First stop band for sound in a laminate of four layers

Longitudinal waves cross an infinite laminate of period 1, obeying −(p u′)′ = λ w u with λ = (2πν)². Its layers have thicknesses d = 0.5, 0.1, 0.1 and 0.3, moduli p = 4, 1, 2 and 1, and densities w = 3, 8, 12 and 3. Bound the frequencies ν₁ and ν₂ at the edges of the first gap.

Bounds are rounded outwards (lower ones down, upper ones up). Percentages come from the printed numbers, and those after “at least” are rounded down.

The edges are the two lowest antiperiodic eigenvalues λⱼ = 1/xⱼ, and by Hadamard's theorem the period's transfer matrix has (2 + tr T)/4 = Π(1 − λxⱼ). A layer with r = d/p, m = wd and φ² = λrm multiplies (u, pu′) by [[cos φ, r sin φ/φ], [−λm sin φ/φ, cos φ]]. The running product T is a power series with exact rational coefficients, shown here cut short and rounded:

through layer | r | m | T₁₁ | T₁₂ | T₂₁ | T₂₂
1 | 0.125 | 1.5 | 1 − 0.09375λ + 0.0014648λ² | 0.125 − 0.0039063λ | −1.5λ + 0.046875λ² | 1 − 0.09375λ + 0.0014648λ²
2 | 0.1 | 0.8 | 1 − 0.28375λ + 0.012169λ² | 0.225 − 0.019615λ | −2.3λ + 0.19254λ² | 1 − 0.23375λ + 0.0099398λ²
3 | 0.05 | 1.2 | 1 − 0.42875λ + 0.031609λ² | 0.275 − 0.038552λ | −3.5λ + 0.61404λ² | 1 − 0.53375λ + 0.043340λ²
4 | 0.3 | 0.9 | 1 − 1.6138λ + 0.32399λ² | 0.575 − 0.24930λ | −4.4λ + 1.5129λ² | 1 − 0.91625λ + 0.16427λ²

The full, unrounded product has
(2 + tr T)/4 ≈ 1 − 0.6325 λ + 0.1220645 λ² − 0.009085656 λ³ + 0.0003582802 λ⁴ − 8.752998×10⁻⁶ λ⁵ + …

The xⱼ are the Green's operator's eigenvalues, all positive, and Newton's identities give its traces sₙ = Σ xⱼⁿ:
s₁ = Σr Σm/4 = 0.575×4.4/4 = 0.6325
s₂ ≈ 0.6325 s₁ − 0.1220645 × 2 ≈ 0.1559273
s₃ ≈ 0.6325 s₂ − 0.1220645 s₁ + 0.009085656 × 3 ≈ 0.04867519
s₄ ≈ 0.6325 s₃ − 0.1220645 s₂ + 0.009085656 s₁ − 0.0003582802 × 4 ≈ 0.01606743
s₅ ≈ 0.6325 s₄ − 0.1220645 s₃ + 0.009085656 s₂ − 0.0003582802 s₁ + 8.752998×10⁻⁶ × 5 ≈ 0.005454991

Since x₁ ≤ s₁, ν₁ ≥ 0.200 (Lyapunov, Krein). The ratio sₙ/sₙ₋₁ bounds x₁ from below, being a weighted mean of the xⱼ. Likewise the roots of (s₃ − xs₂)(s₅ − xs₄) = (s₄ − xs₃)² are Ritz values, and bound x₁ and x₂ from below. From these s₂ to s₅, x² − 0.503369x + 0.0540901 ≈ 0, so x₁ ≥ 0.34788 and x₂ ≥ 0.155. Each leaves less of s₅ for the other: x₁⁵ + x₂⁵ ≤ s₅, with x₂ ≤ x₁, gives x₁ ≤ 0.35150 and x₂ ≤ 0.205. The exact traces confirm all four. Without rounding, in terms of ν = 1/(2π√x), and ending at other traces, against a true gap of about 0.1082 (uncertified, from the roots of 2 + tr T):

last trace | ν₁ | ν₂ | share of the gap proved
1 | ≥ 0.200 | ≥ 0.283 | none
2 | [0.253, 0.321] | ≥ 0.301 | none
3 | [0.263, 0.285] | ≥ 0.310 | 23.1%
4 | [0.2667, 0.2752] | [0.322, 0.636] | 43.3%
5 | [0.2684, 0.2699] | [0.351, 0.404] | 75.0%
6 | [0.26886, 0.26898] | [0.3716, 0.3806] | 94.8%
7 | [0.2688981, 0.2689065] | [0.3762, 0.3776] | 99.2%
8 | [0.2689008, 0.2689015] | [0.37697, 0.37717] | 99.9%
9 | [0.2689010, 0.2689011] | [0.377079, 0.377108] | 99.98%

Nine traces take 15 ms and forbid 0.2689011 < ν < 0.377079, a band 33% as wide as its central frequency. By their upper bounds, the two edges supply at least 55% and 28% of s₁, and 88% and 11% of s₃. The travel time is Σ√(rm) ≈ 0.433 + 0.283 + 0.245 + 0.520, so Bragg's condition gives ν ≈ 0.338, inside the gap.